Order of two Bloch levels at M in a hexagonal lattice with space group P3̄m1

A particle in the infinite continuum has H = −∇² + V, with

V = 0.2 C₁ + 0.1 C₂
C₁ = cos z
C₂ = cos(x − z) + cos(y + z) + cos(x − y + z)

The coordinates are the phases bᵢ·r of the cell's reciprocal basis, so ∇² = ∂x² + ∂x∂y + ∂y² + 1.5∂z², with energies in units of ħ²b₁²/2m. Reciprocal vectors G = (h, j, l) have integer entries, and |G|² = h² + hj + j² + 1.5l².

At Bloch vector k = (1/2, 0, 0), sector A is even under (x, y, z) → (x, x − y, z), and odd under (−x, −x + y, −z). Sector B is even under (−x, −x + y, −z) and (x, x − y, z). Bound their lowest levels, E_A and E_B, and Δ = E_B − E_A.

Bounds are rounded outwards (lower ones down, upper ones up). Percentages, and bounds on Δ for this V, come from the printed numbers.

Term by term, V ≥ v = −(0.2×1 + 0.1×3) = −0.5.

Sector A has symmetrized waves of kinetic energy 0.25, 1.75, 1.75, …, of which ten are needed.

function | kinetic energy t | mean square
f₁ = sin(x/2) | 0.25 | 1/2
f₂ = sin(x/2 + z) | 1.75 | 1/2
f₃ = sin(x/2 − z) | 1.75 | 1/2
f₄ = sin(3x/2) | 2.25 | 1/2
f₅ = cos(x/2 − y) sin z | 2.25 | 1/4
f₆ = sin(3x/2 − y + z) + sin(x/2 + y + z) | 3.25 | 1
f₇ = sin(3x/2 − z) | 3.75 | 1/2
f₈ = sin(x/2 + 2z) | 6.25 | 1/2
f₉ = sin(x/2 − 2z) | 6.25 | 1/2
f₁₀ = sin(3x/2 − y + 2z) + sin(x/2 + y + 2z) | 7.75 | 1

C₁f₁ = (1/2) f₂ + (1/2) f₃
C₂f₁ = −(1/2) f₃ − f₅ + (1/2) f₆ + (1/2) f₇
Vf₁ = 0.1 f₂ + 0.05 f₃ − 0.1 f₅ + 0.05 f₆ + 0.05 f₇
C₁f₂ = (1/2) f₁ + (1/2) f₈
C₂f₂ = (1/2) f₄ − (1/2) f₉ + (1/2) f₁₀
Vf₂ = 0.1 f₁ + 0.05 f₄ + 0.1 f₈ − 0.05 f₉ + 0.05 f₁₀

So f₁ has energy θ = 0.25, and squared couplings (after normalization) w₂ = 0.1² = 0.01, w₃ = 0.05² = 0.0025, w₅ = 0.1²/2 = 0.005, w₆ = 0.05²×2 = 0.005 and w₇ = 0.05² = 0.0025. Orthogonal to f₁ and f₂, H ≥ t + v ≥ 1.75 − 0.5 = 1.25. So E = 0.2347 is a lower bound if the Schur complement of H − E on f₁ and f₂ is nonnegative. Each other function lowers that by at most the product of its couplings over t + v − E, which leaves 1/2 × [[a, b], [b, c]], with
a = 0.0153 − 0.0025/1.0153 − 0.005/1.5153 − 0.005/2.5153 − 0.0025/3.0153 ≥ 0.00672
c = 1.5153 − 0.0025/1.5153 − 0.0125/5.5153 − 0.005/7.0153 ≥ 1.51067
b = 0.1
As a > 0 and ac ≥ b², E_A ≥ 0.2347. From above, f₁ + u f₂ has energy (0.25 + 0.2 u + 1.75 u²)/(1 + u²), and u = −0.066 gives E_A ≤ 0.2434.

Sector B starts at t = 0.25, 0.75, 1.75, …, of which ten are needed.

function | t | mean square
g₁ = cos(x/2) | 0.25 | 1/2
g₂ = cos(3x/2 − y) + cos(x/2 + y) | 1.75 | 1
g₃ = cos(x/2 + z) | 1.75 | 1/2
g₄ = cos(x/2 − z) | 1.75 | 1/2
g₅ = cos(x/2 − y) cos z | 2.25 | 1/4
g₆ = cos(3x/2 − y + z) + cos(x/2 + y + z) | 3.25 | 1
g₇ = cos(3x/2 − z) | 3.75 | 1/2
g₈ = cos(x/2 − 2z) | 6.25 | 1/2
g₉ = cos(x/2 − y) cos 2z | 6.75 | 1/4
g₁₀ = cos(3x/2 − 2z) | 8.25 | 1/2

C₁g₁ = (1/2) g₃ + (1/2) g₄
C₂g₁ = (1/2) g₄ + g₅ + (1/2) g₆ + (1/2) g₇
Vg₁ = 0.1 g₃ + 0.15 g₄ + 0.1 g₅ + 0.05 g₆ + 0.05 g₇
C₁g₄ = (1/2) g₁ + (1/2) g₈
C₂g₄ = (1/2) g₁ + (1/2) g₂ + g₉ + (1/2) g₁₀
Vg₄ = 0.15 g₁ + 0.05 g₂ + 0.1 g₈ + 0.1 g₉ + 0.05 g₁₀

Here θ = 0.25, and w₃ = 0.1² = 0.01, w₄ = 0.15² = 0.0225, w₅ = 0.1²/2 = 0.005, w₆ = 0.05²×2 = 0.005 and w₇ = 0.05² = 0.0025. Keeping g₁ and g₄, with E = 0.2194 below 0.75 − 0.5:
a = 0.0306 − 0.01/1.0306 − 0.005/1.5306 − 0.005/2.5306 − 0.0025/3.0306 ≥ 0.01482
c = 1.5306 − 0.005/1.0306 − 0.01/5.5306 − 0.005/6.0306 − 0.0025/7.5306 ≥ 1.52277
b = 0.15
As a > 0 and ac ≥ b², E_B ≥ 0.2194. From above, g₁ + u g₄ has energy (0.25 + 0.3 u + 1.75 u²)/(1 + u²), and u = −0.099 gives E_B ≤ 0.2352.

So far −0.024 ≤ Δ ≤ 0.0005, which leaves the order open. Now let P project on a sector's n functions of least kinetic energy, listed above or not. Ritz's upper bound ignores the rest. Schur's lower bound keeps the couplings to them, but lowers V to −0.5 among them. Aronszajn's lowers W = V + 0.5 ≥ 0 to WP(PWP)⁻¹PW, and also bounds the second level, which Temple's inequality needs.

sector | n | Ritz (upper) | Schur | Aronszajn | Temple | (upper − best lower)/splitting | time
A | 1 | 0.250 | 0.231 | 0.232 | 0.224 | 134% | 5 ms
A | 4 | 0.2418 | 0.2356 | 0.2356 | 0.2328 | 46% | 4 ms
A | 9 | 0.23758 | 0.23673 | 0.23673 | 0.23575 | 6.3% | 5 ms
A | 20 | 0.236861 | 0.236846 | 0.236846 | 0.236793 | 0.11% | 6 ms
A | 46 | 0.23684774 | 0.23684768 | 0.23684768 | 0.23684734 | 0.00045% | 9 ms
B | 1 | 0.250 | 0.212 | 0.215 | no bound | 261% | 5 ms
B | 5 | 0.2286 | 0.2221 | 0.2224 | 0.2020 | 46% | 4 ms
B | 12 | 0.223525 | 0.223438 | 0.223439 | 0.222505 | 0.64% | 4 ms
B | 30 | 0.2234507 | 0.2234443 | 0.2234443 | 0.2233536 | 0.048% | 6 ms
B | 70 | 0.22344474 | 0.22344472 | 0.22344472 | 0.22344460 | 0.00015% | 14 ms

Hence −0.01340302 ≤ Δ ≤ −0.01340294, and B is lower. Among all the levels at this k (uncertified), E_A is band 2 and E_B is band 1.

First-order perturbation theory gives Δ = 0, missing the splitting. Second order gives 0.25 − 0.0125/1.5 − 0.005/2 − 0.005/3 − 0.0025/3.5 ≈ 0.2367857 for A, which is provably too low, by about 0.46% of |Δ|. For B it gives 0.25 − 0.0325/1.5 − 0.005/2 − 0.005/3 − 0.0025/3.5 ≈ 0.2234524, which is provably too high, by about 0.057% of |Δ|.

By Hellmann–Feynman, ⟨C⟩ is a level's slope in that term's amplitude. Every term has mean 0 in f₁ and g₁. The means in the converged states are uncertified.

term | mean in state A | in state B
C₁ | −0.10 | −0.17
C₂ | −0.06 | −0.20

Removing any one term leaves a proved |Δ| ≤ 0.000001.